Nine neutrons in the 0j15/2 shell with a delta force: bounds on the lowest I = 1/2 level

Nine neutrons occupy one j = 15/2 orbit, a finite basis of 16 states. In MeV,
H = −2 n₀ − 0.49 n₂ − 0.27 n₄ − 0.18 n₆ − 0.13 n₈ − 0.09 n₁₀ − 0.06 n₁₂ − 0.04 n₁₄,
where n_J counts the pairs of angular momentum J = 0, 2, …, 14. The pair energies are those of an attractive contact force, scaled and rounded. Bound E, the lowest of the four levels with total spin I = 1/2.

After allowing for any numerical error, bounds are rounded outwards (lower ones down, upper ones up), and the certificate's collected terms down. Gaps and percentages come from the printed numbers.

⟨H⟩ depends only on the mean n_J ≥ 0, so minimizing it under any conditions that every state obeys bounds E from below. There are 9·8/2 = 36 pairs, so E ≥ 36·(−2) = −72. Written as a sum over pairs, I² fixes X = 6 n₂ + 20 n₄ + 42 n₆ + 72 n₈ + 110 n₁₀ + 156 n₁₂ + 210 n₁₄ at I(I + 1) + 9·7·j(j + 1) = 3/4 + 16065/4 = 4017. These sum rules give −34.51, at n₀ ≈ 16.87 and n₁₄ ≈ 19.13.

The square of the rank-k multipole operator (k = 2, …, 15) can't be negative. Recoupled into pairs, it is G_k = 9 + 2 Σ R_k(J) n_J ≥ 0, with R_k(J) = −16{15/2 15/2 J; 15/2 15/2 k} (a 6j symbol). The seven holes form pairs too. In a channel of w = 2J + 1 states, reordering the operators counts h_J = n_J + w(1 − 2·9/16) ≥ 0 of them, so n₀ ≥ 1/8, n₂ ≥ 5/8, n₄ ≥ 9/8, n₆ ≥ 13/8, n₈ ≥ 17/8, n₁₀ ≥ 21/8, n₁₂ ≥ 25/8 and n₁₄ ≥ 29/8. With v particles unpaired (the seniority), the quasi-spin Casimir gives n₀ = (9 − v)(9 − v)/32. The levels divide into 2 with v = 5 and 2 with v = 7, so n₀ ≤ 1/2.

Of these 23 inequalities the minimum violates 14. Each step imposes the violated one that raises the bound most. Only the closest runners-up are named, and bounds come from the unrounded minima.
1. Imposing n₀ ≤ 1/2 gives E ≥ −10.01, at n₀ = 1/2, n₂ = 573/34 and n₁₄ = 317/17. In its place, G₁₅ (which was −25) would give −11.66, G₇ (which was −31) would give −15.82 and G₃ (which was −36) would give −16.90.
2. G₁₅ ≈ 9 − 2 n₀ − 1.3725 n₂ − 0.5635 n₄ − 0.1342 n₆ − 0.0175 n₈ − 0.0011 n₁₀ − 3×10⁻⁵ n₁₂ − 2×10⁻⁷ n₁₄ is −15.1 there. Imposing G₁₅ ≥ 0 gives E ≥ −6.51, at n₀ = 1/2, n₂ ≈ 4.34, n₆ ≈ 15.19 and n₁₄ ≈ 15.97. In its place, G₃ (which was −27) would give −7.21, G₅ (which was −21) would give −8.70 and G₁₀ (which was −6.4) would give −9.23.
3. G₄ = 9 + (529074 n₀ + 297882 n₂ − 57214 n₄ − 233478 n₆ − 82278 n₈ + 179010 n₁₀ + 85722 n₁₂ − 248430 n₁₄)/264537 is −13.5 there. Imposing G₄ ≥ 0 gives E ≥ −6.43, at n₀ = 1/2, n₂ ≈ 5.63, n₈ ≈ 15.79, n₁₀ ≈ 1.12 and n₁₄ ≈ 12.97. In its place, n₁₂ ≥ 25/8 would give −6.46.
4. G₅ = 9 − (25194 n₀ + 9386 n₂ − 8758 n₄ − 7462 n₆ + 6738 n₈ + 4914 n₁₀ − 9438 n₁₂ + 11154 n₁₄)/12597 is −16.6 there. Imposing G₅ ≥ 0 gives E ≥ −6.39, at n₀ = 1/2, n₂ ≈ 5.10, n₆ ≈ 6.61, n₈ ≈ 6.81, n₁₂ ≈ 6.46 and n₁₄ ≈ 10.53. In its place, n₄ ≥ 9/8 would give −6.40.
5. G₇ ≈ 9 − 2 n₀ + 0.0706 n₂ + 0.7365 n₄ − 0.6279 n₆ + 0.0953 n₈ + 0.3192 n₁₀ − 0.4519 n₁₂ − 0.3395 n₁₄ is −1.6 there. Imposing G₇ ≥ 0 gives E ≥ −6.36, at n₀ = 1/2, n₂ ≈ 4.710, n₄ ≈ 1.198, n₆ ≈ 5.481, n₈ ≈ 7.172, n₁₂ ≈ 6.280 and n₁₄ ≈ 10.660. In its place, n₄ ≥ 9/8 would give −6.36.
6. G₃ = 9 − (881790 n₀ + 642694 n₂ + 194470 n₄ − 236642 n₆ − 400722 n₈ − 164970 n₁₀ + 294294 n₁₂ + 248430 n₁₄)/440895 is −0.13 there. Imposing G₃ ≥ 0 gives E ≥ −6.35, at n₀ = 1/2, n₂ ≈ 4.68, n₄ ≈ 1.17, n₆ ≈ 5.47, n₈ ≈ 7.26, n₁₂ ≈ 6.30 and n₁₄ ≈ 10.62. In its place, n₁₀ ≥ 21/8 would give −6.35.
7. Imposing n₁₀ ≥ 21/8 gives E ≥ −6.34, at n₀ = 1/2, n₂ ≈ 4.55, n₄ ≈ 1.17, n₆ ≈ 7.18, n₈ ≈ 4.11, n₁₀ = 21/8, n₁₂ ≈ 4.64 and n₁₄ ≈ 11.22.
Now all 23 hold, and G₁₅ is no longer tight. For a certificate, subtract the conditions with rounded multipliers, collect terms, and give all 36 pairs the lowest coefficient:
H ≥ H − 1.3212 (1/2 − n₀) − 0.0025914 G₄ − 0.056778 G₅ − 0.027441 G₇ − 0.095111 G₃ − 0.0013742 h₁₀ − 0.0019094 (X − 4017)
≥ 5.3757 − 0.3254 n₀ − 0.3254 n₂ − 0.3254 n₄ − 0.3254 n₆ − 0.3254 n₈ − 0.3254 n₁₀ − 0.3254 n₁₂ − 0.3254 n₁₄
≥ 5.3757 − 36·0.3254 ≥ −6.34.
Leaving out one group at a time, the linear program falls to −9.02 without seniority, to −7.94 without the odd-rank G_k, to −6.35 without the even-rank G_k and to −6.35 without the hole pairs.

Trial states in this sector bound E from above. One of greatest G₂, with n_J ≈ 0.27, 2.19, 3.53, 4.78, 5.17, 5.08, 6.39, 8.59, gives E ≤ −5.28. The best I = 1/2 vector in 468 determinants (0.3 s), with n_J ≈ 0.50, 2.17, 2.74, 4.65, 5.80, 4.92, 7.43, 7.79, gives E ≤ −5.59. The best vector's excess of 0.75 MeV over −6.34 comes from the certificate's terms (multiplier times value in the unrounded state), led by 0.095111·3.89 for G₃ (49%), 0.056778·4.69 for G₅ (36%) and 0.027441·3.38 for G₇ (12%).

For O of the form a†a†a† (T1) or a†a†a (T2), the three-body terms of O†O + OO† ≥ 0 cancel, which leaves 40 matrix conditions on the n_J, of size ≤ 8. Step 7 violates 28, above all T2 at rank 7/2. That one implies −102 n₀ − 23 n₂ + 115 n₄ − 24 n₆ + 46 n₈ + 36 n₁₀ − 9 n₁₂ − 30 n₁₄ ≥ 0, where step 7 has −288, and this cut alone gives −6.28. With all 40, a minimum (uncertified) has n_J ≈ 0.50, 3.55, 2.65, 4.54, 4.76, 4.67, 6.02, 9.32.
conditions | E ≥ | gap | time
sum rules | −34.51 | 1476% | <1 ms
linear program | −6.34 | 38% | 2 ms
+ T1 | −6.26 | 34% | 30 ms
+ T2 | −6.05 | 23% | 80 ms
Gaps to the upper bound are shares of the 1.96 MeV spread of the pair energies. So −6.05 ≤ E ≤ −5.59 MeV, with the lower bound from the T2 row, whose own certificate isn't printed.

Nearby spins have these numbers of levels, two lower bounds and upper bound.
I | levels | linear program | + T1, T2 | E ≤
1/2 | 4 | −6.34 | −6.05 | −5.59
3/2 | 10 | −7.16 | −6.95 | −6.41
5/2 | 13 | −7.15 | −6.94 | −6.43
7/2 | 17 | −7.14 | −6.93 | −6.47
9/2 | 21 | −7.12 | −6.92 | −6.51
11/2 | 24 | −7.10 | −6.90 | −6.67
13/2 | 25 | −7.08 | −6.88 | −6.80
15/2 | 29 | −8.20 | −8.11 | −7.99
The ground state lies at or below −7.99. Run on all 31 possible spins, listed or not, the linear program proves that it has I = 15/2, the least bound among the rest being −7.16 at I = 3/2.